Bosons with density-assisted hopping on the Laves graph at filling 1

Each site of the infinite Laves graph (the cubic (10,3)-a net) holds any number of bosons, n = b†b. A site has 3 neighbours.
H = −Σ_⟨ij⟩ K_ij + Σ u_i, with K_ij = b_i†b_j + 0.2b_i†(n_i + n_j)b_j + h.c. and u = (5/2)n(n − 1).
Bound e, the lowest energy per site at mean density ⟨n⟩ = 1.

Bounds and percentage ranges are rounded outwards (lower ends down, upper ends up). Gaps and other percentages come from the printed numbers.

Anderson's bound writes H as a sum of overlapping cluster Hamiltonians h, each at least its lowest level. A chemical potential handles the density: replacing u by v = u + n shifts e by 1. Each h conserves N = Σ n, so small N can be diagonalized (levels at or near the minimum are rounded down, to certified floors). For the tail of large N, h is bounded by a sum of one-site floors, since K_ij ≤ κ_i + κ_j with κ = 0.8n + 0.4n².
A bond has h = −K₁₂ + (1/3)(v₁ + v₂). On |1, 1⟩, |2, 0⟩ (symmetrized) it is [2/3, −2.4; −2.4, 7/3]. For N = 0…4 the lowest levels are 0, −0.667, −1.0406, −0.976, −0.49. For whole n the floor is (13/30)n² − 1.3n ≥ n − 3 on each end, so h ≥ N − 6, which is at least −1 from N = 5 on. So e ≥ −1 + 3/2 × (−1.0406) ≥ −2.561.

For the star of bonds around a site, let h be 0.56u + 0.54n at the centre, plus the mean of 0.44u + 0.91n − 1.5K over its 3 neighbours. For N = 0…7 the lowest levels are 0, −0.452, −0.725, −0.873, −0.8995, −0.796, −0.561, −0.195, and none is below 0.302 from there to N = 10. For whole n the floor is 0.8n² − 2.06n ≥ 0.6n − 2.12 on the centre and (1/6)n² − (139/300)n ≥ 0.6n − 1.69 on each of 3 tips, so h ≥ 0.6N − 7.19, which is at least −0.59 from N = 11 on. The stars add up to H with u replaced by u + 1.45n, so e ≥ −1.45 − 0.8995 ≥ −2.350.

Trial states bound e from above. The best Gutzwiller product of one-site states that was found has probabilities P(0), P(1), … ≈ 0.261, 0.512, 0.196, 0.029, 0.002, <0.001, … with |⟨b⟩| = 0.96. From its unrounded amplitudes, on-site energy 1.486 and hopping −3.648 give e ≤ −2.162. Products of clusters of 2 sites, holding 1/3 of the bonds, give −2.172. Those of 4 sites, holding 1/2 of the bonds, give −2.179.

In the table, a cluster's bonds first have equal weights within a class, each with its share of its ends. Then each u, n and bond gets its own weight. The chemical potential is optimized for every entry. Sectors up to the listed N are certified one by one, on symmetric states, which hold the lowest level by Perron–Frobenius. A double star is a bond and every bond that touches it. Gaps from the reweighted bounds to −2.179 are relative to T = 3.62, the size of the hopping energy in the cluster product.
clusters | sites | N ≤ | states in the largest sector | e ≥ (equal) | e ≥ (reweighted) | gap | seconds
bonds | 2 | 24 | 13 | −2.561 | −2.561 | 11% | 0.09
stars | 4 | 10 | 67 | −2.353 | −2.350 | 4.7% | 0.1
double stars | 6 | 18 | 5273 | −2.304 | −2.295 | 3.2% | 2

Once averaged over the lattice's symmetries, a state has the same ⟨n⟩, ⟨u⟩ and ⟨K⟩ throughout each class, and reweighting exploits that. The optimum of the equally weighted double stars has these uncertified averages:
part | averages | its best share of the class's u or K
α: 2 sites of degree 3 | ⟨n⟩ = 1.00, ⟨u⟩ = 1.282 | 0.72
β: 4 sites of degree 1 | ⟨n⟩ = 1.00, ⟨u⟩ = 1.184 | 0.28
1 bond α–α | ⟨K⟩ = 2.33 | 0.36
4 bonds α–β | ⟨K⟩ = 2.37 | 0.64
After reweighting, ⟨u⟩ = 1.268 on sites and ⟨K⟩ = 2.37 on bonds. Leaving the weights of n, of u or of the bonds unoptimized gives −2.295, −2.303 or −2.302. With all weights free, also making equivalent sites agree on every P(n) up to n = 4 adds nothing visible. At the reweighted optimum (−2.295) the 6-site cluster has N = 6, and P(n) ≈ 0.233, 0.555, 0.193, 0.019, <0.001, … on a site of degree 3, against 0.255, 0.521, 0.195, 0.027, 0.002, <0.001, … in the cluster product. Thus −2.295 ≤ e ≤ −2.179, and the Gutzwiller bound is too high by 0.46% to 3.7% of T.

With the hopping scaled by s, using reweighted double stars:
s | e ≥ | Gutzwiller e ≤ | its largest |⟨b⟩|
1/4 | −0.136 | −0.004 | 0.35
1/2 | −0.656 | −0.497 | 0.85
3/4 | −1.430 | −1.280 | 0.93
5/4 | −3.202 | −3.094 | 0.98
As e is concave in s, the true hopping energy at s = 1 is at least (−3.202 + 2.179)/0.25 = −4.092 and at most (−2.179 + 0.656)/0.5 = −3.046.